Onsager's bound for 53 ions in a round harmonic trap

53 classical point ions move in three dimensions: 8 of kind A (charge q = 1, stiffness s = 1), 12 of kind B (charge q = 1, stiffness s = 3), 30 of kind C (charge q = 1, stiffness s = 4) and 3 of kind D (charge q = 1, stiffness s = 6). A pair at distance r has the energy qq′/r, and the trap gives each particle qsρ²/2, where ρ is its distance from the centre. Enclose the lowest energy E₀.

Bounds are rounded outwards (lower ones down, upper ones up). Percentage gaps come from the printed bounds.

Onsager's idea is to smear each charge over a ball of radius a. By Newton's theorem that can only lower the repulsions, and it adds the self-energy 3q²/(5a). The result is a charged fluid, whose energy is convex in its density, so it can't lie below the fluid's equilibrium.

The fluid. A layer that encloses the charge y balances at ρ³ = y/s, and adds (3/2)(sy²)^(1/3) per unit charge, whose integral is 0.9(sy⁵)^(1/3). Stiffer kinds lie inside, with empty gaps between them.
kind | y | ρ | energy
D | 0 to 3 | 0 to 0.794 | 10.21
C | 3 to 33 | 0.909 to 2.021 | 476.13
B | 33 to 45 | 2.224 to 2.466 | 298.29
A | 45 to 53 | 3.557 to 3.756 | 160.65
The total is 945.28.

Smearing also raises a particle's trap energy by (3/10)qsa². The two costs are least at a³ = q/s, when the ball has the fluid's density, and then total 0.9q²/a. The table uses the unrounded a.
kind | a | cost each | cost in all
A | 1 | 0.9 | 7.20
B | 0.6934 | 1.29802 | 15.58
C | 0.63 | 1.42866 | 42.86
D | 0.5503 | 1.63541 | 4.91
Subtracting 70.55 gives E₀ ≥ 874.73.

The best of 300 numerical descents gives 874.73 ≤ E₀ ≤ 883.39. Its particles lie at these ρ:
kind | fluid | crystal | 2a | median distance to the nearest particle of any kind
A | 3.56–3.76 | 8 at 3.58–3.60 | 2.00 | 2.01
B | 2.22–2.47 | 12 at 2.22–2.25 | 1.39 | 1.14
C | 0.91–2.02 | 30 at 1.06–1.75 | 1.26 | 1.03
D | 0.00–0.79 | 3 at 0.49–0.50 | 1.10 | 0.85

Overlapping balls account for 1.6% of the gap (uncertified, from unrounded values): 41 BC pairs within 1.32, the closest at 1.08 (0.2%); 76 CC pairs within 1.26, the closest at 1.00 (1.2%); 13 CD pairs within 1.18, the closest at 1.06 (under 0.1%) and 3 DD pairs within 1.10, the closest at 0.85 (0.2%). The rest is the smeared crystal's energy above the fluid's. Relative to the correlation energy, 61.89, by which the crystal undercuts the 945.28 of the fluid, the gap is 14%. Other shapes, each at its best size, do no better:
smearing | lower bound | gap
hollow spheres | 871.2 | 20%
Gaussian clouds | 872.3 | 18%
balls of one radius, 0.663 | 873.3 | 16%

By the virial theorem the trap holds a third of E₀, so in any ground state its energy is between 291.57 and 294.47.